A correlation in the lattice gas on the square-centred square–octagon lattice with two types of bond

The infinite square-centred square–octagon lattice has sites A to E in each cell (x,y). With a bare letter meaning cell 0, the bonds of type 1 are the translates of A–C, A–E(0,−1), B–C, B–D(−1,0), C–D and C–E; those of type 2 are the translates of A–B, A–D, B–E and D–E. Each site holds n = 0 or 1 particles. The Boltzmann weight has a factor (4/3)^(nᵢnⱼ) for each bond of type 1, (1/2)^(nᵢnⱼ) for each bond of type 2 and 2^nᵢ for each site. Bound ⟨nᵢnⱼ⟩ on sites C and E(0,−1), averaged over the lattice's symmetries, in any periodic Gibbs state.

Bounds are rounded outwards (lower ones down, upper ones up), and the gaps between them come from the printed numbers.

Averaging over lattice symmetries keeps a state Gibbs. In a Gibbs state any finite set of free sites has Boltzmann probabilities given its boundary (the Dobrushin–Lanford–Ruelle equations), but the boundary's distribution is unknown. So any quantity's average lies between its least and greatest conditional mean, and terms that average to zero by symmetry may be added to it first. The tables give these conditional means, with one boundary state for each distinct row of means, and in each ⟨X⟩ is the wanted average.

Let site 0 = A be free, with the boundary 1 = C, 2 = E(0,−1), 3 = B, 4 = D. Take X = n₁n₂, Y = n₀, V = n₂ and W = (n₃ + n₄)/2. By symmetry ⟨Y⟩ = ⟨V⟩ and ⟨Y⟩ = ⟨W⟩.
boundary | odds 0:1 | X | Y | V | W | X + (17/16)(Y − V) − (4/15)(Y − W)
0000 | 1:2 | 0 | 2/3 | 0 | 0 | 0.531
0001 | 1:1 | 0 | 1/2 | 0 | 1/2 | 0.531
0011 | 2:1 | 0 | 1/3 | 0 | 1 | 0.532
0100 | 3:8 | 0 | 8/11 | 1 | 0 | −0.484
0101 | 3:4 | 0 | 4/7 | 1 | 1/2 | −0.474
0111 | 3:2 | 0 | 2/5 | 1 | 1 | −0.478
1000 | 3:8 | 0 | 8/11 | 0 | 0 | 0.579
1001 | 3:4 | 0 | 4/7 | 0 | 1/2 | 247/420
1011 | 3:2 | 0 | 2/5 | 0 | 1 | 0.585
1100 | 9:32 | 1 | 32/41 | 1 | 0 | 0.559
1101 | 9:16 | 1 | 16/25 | 1 | 1/2 | 0.580
1111 | 9:8 | 1 | 8/17 | 1 | 1 | 0.579
X is least at 0000, 0001 and seven other rows, so ⟨X⟩ ≥ 0. X + (17/16)(Y − V) − (4/15)(Y − W) is greatest at 1001, so ⟨X⟩ ≤ 247/420.

Let sites 0 = A and 1 = C be free, with the boundary 2 = E(0,−1), 3 = B, 4 = D, 5 = E. Take X = n₁n₂, Y = n₀, V = n₂ and W = (n₃ + n₄)/2. By symmetry ⟨Y⟩ = ⟨V⟩ and ⟨Y⟩ = ⟨W⟩.
boundary | odds 00:01:10:11 | X | Y | V | W | X + (17/20)(Y − V) − (2/15)(Y − W) | X + (29/35)(Y − V) − (8/51)(Y − W)
0000 | 3:6:6:16 | 0 | 22/31 | 0 | 0 | 0.509 | 0.477
0001 | 9:24:18:64 | 0 | 82/115 | 0 | 0 | 0.511 | 0.479
0010 | 9:24:9:32 | 0 | 41/74 | 0 | 1/2 | 0.464 | 0.451
0011 | 27:96:27:128 | 0 | 155/278 | 0 | 1/2 | 0.466 | 0.453
0110 | 54:192:27:128 | 0 | 155/401 | 0 | 1 | 3291/8020 | 0.417
0111 | 162:768:81:512 | 0 | 0.389 | 0 | 1 | 0.412 | 0.418
1000 | 9:18:24:64 | 82/115 | 88/115 | 1 | 0 | 0.411 | 0.398
1001 | 27:72:72:256 | 328/427 | 328/427 | 1 | 0 | 0.469 | 0.456
1010 | 27:72:36:128 | 200/263 | 164/263 | 1 | 1/2 | 0.424 | 0.429
1011 | 81:288:108:512 | 800/989 | 620/989 | 1 | 1/2 | 0.475 | 0.480
1110 | 81:288:54:256 | 544/679 | 310/679 | 1 | 1 | 0.412 | 0.436
1111 | 243:1152:162:1024 | 0.84308 | 0.45951 | 1 | 1 | 0.456 | 0.48003
X + (17/20)(Y − V) − (2/15)(Y − W) is least at 0110, so ⟨X⟩ ≥ 3291/8020. X + (29/35)(Y − V) − (8/51)(Y − W) is greatest at 1111, so ⟨X⟩ ≤ 0.4801.

Let sites 0 = A, 1 = C and 2 = E be free, with the boundary 3 = E(0,−1), 4 = B, 5 = D, 6 = A(0,1). Take X = (n₁n₃ + n₁n₆)/2, Y = (n₀ + n₂)/2, V = (n₃ + n₆)/2 and W = (n₃ + n₄ + n₅ + n₆)/4. By symmetry ⟨Y⟩ = ⟨V⟩ and ⟨Y⟩ = ⟨W⟩.
boundary | X | Y | V | W | X + (40/39)(Y − V) − (23/73)(Y − W) | X + (17/16)(Y − V) − (20/49)(Y − W)
0000 | 0 | 230/323 | 0 | 0 | 0.506 | 3105/6664
0001 | 41/109 | 0.740 | 1/2 | 1/4 | 0.468 | 0.431
0010 | 0 | 139/250 | 0 | 1/4 | 0.474 | 0.4659
0011 | 50/127 | 0.591 | 1/2 | 1/2 | 0.458 | 0.453
0110 | 0 | 0.388 | 0 | 1/2 | 0.433 | 0.458
0111 | 0.4087 | 0.4228 | 1/2 | 3/4 | 0.433 | 0.460
1001 | 0.755336 | 0.767468 | 1 | 1/2 | 0.43257 | 0.399
1011 | 0.791 | 0.626 | 1 | 3/4 | 0.446 | 0.444
1111 | 0.8204 | 0.4579 | 1 | 1 | 0.435 | 0.4657
X + (40/39)(Y − V) − (23/73)(Y − W) is least at 1001, so ⟨X⟩ ≥ 0.4325. X + (17/16)(Y − V) − (20/49)(Y − W) is greatest at 0000, so ⟨X⟩ ≤ 3105/6664.

Using every such identity gives a linear program for the boundary states' probabilities. Each row below adds one set of free sites, which replaces any that it contains. Gaps are relative to |⟨nᵢnⱼ⟩|, which is 0.450 at the last row's midpoint.
region added | unknowns | ⟨nᵢnⱼ⟩ ≥ | ⟨nᵢnⱼ⟩ ≤ | gap | time
each single site | 18 | 0.363 | 0.566 | 45% | 0.02 s
A, C | 12 | 0.438 | 0.465 | 6.0% | 0.02 s
A, B | 32 | 0.444 | 0.458 | 3.1% | 0.03 s
E(0,−1), A | 56 | 0.444 | 0.458 | 3.1% | 0.04 s
A, C, E | 53 | 0.4488 | 0.4522 | 0.76% | 0.04 s
A, B, C | 43 | 0.4488 | 0.4522 | 0.76% | 0.04 s
A, B, C, D | 36 | 0.4495 | 0.4522 | 0.60% | 0.02 s
A, B, C, D, E | 30 | 0.4496 | 0.4522 | 0.58% | 0.02 s
A, C, E, A(0,1), C(0,1), E(0,1) | 30 | 0.4496 | 0.4512 | 0.36% | 0.04 s
A, B, C, D, E, A(0,1), C(0,1) | 64 | 0.45005 | 0.45043 | 0.084% | 0.09 s

In row 10, the range is [0.3359, 0.5921] from one region and its own symmetries alone, [0.4500, 0.4506] with identities between single sites and [0.4500, 0.4505] with those between pairs. The largest shifts, in total variation, that each neighbour alone can cause in a site's distribution sum to as much as 2×1/14 + 2×6/35 ≈ 0.486, so Dobrushin's criterion proves the Gibbs state unique. With the weight (4/3)^(nᵢnⱼ) changed to w^(nᵢnⱼ), row 10 gives [0.3691, 0.3693] at w = 11/10, [0.4045, 0.4047] at w = 6/5, [0.5522, 0.5531] at w = 5/3 and [0.7275, 0.7284] at w = 5/2.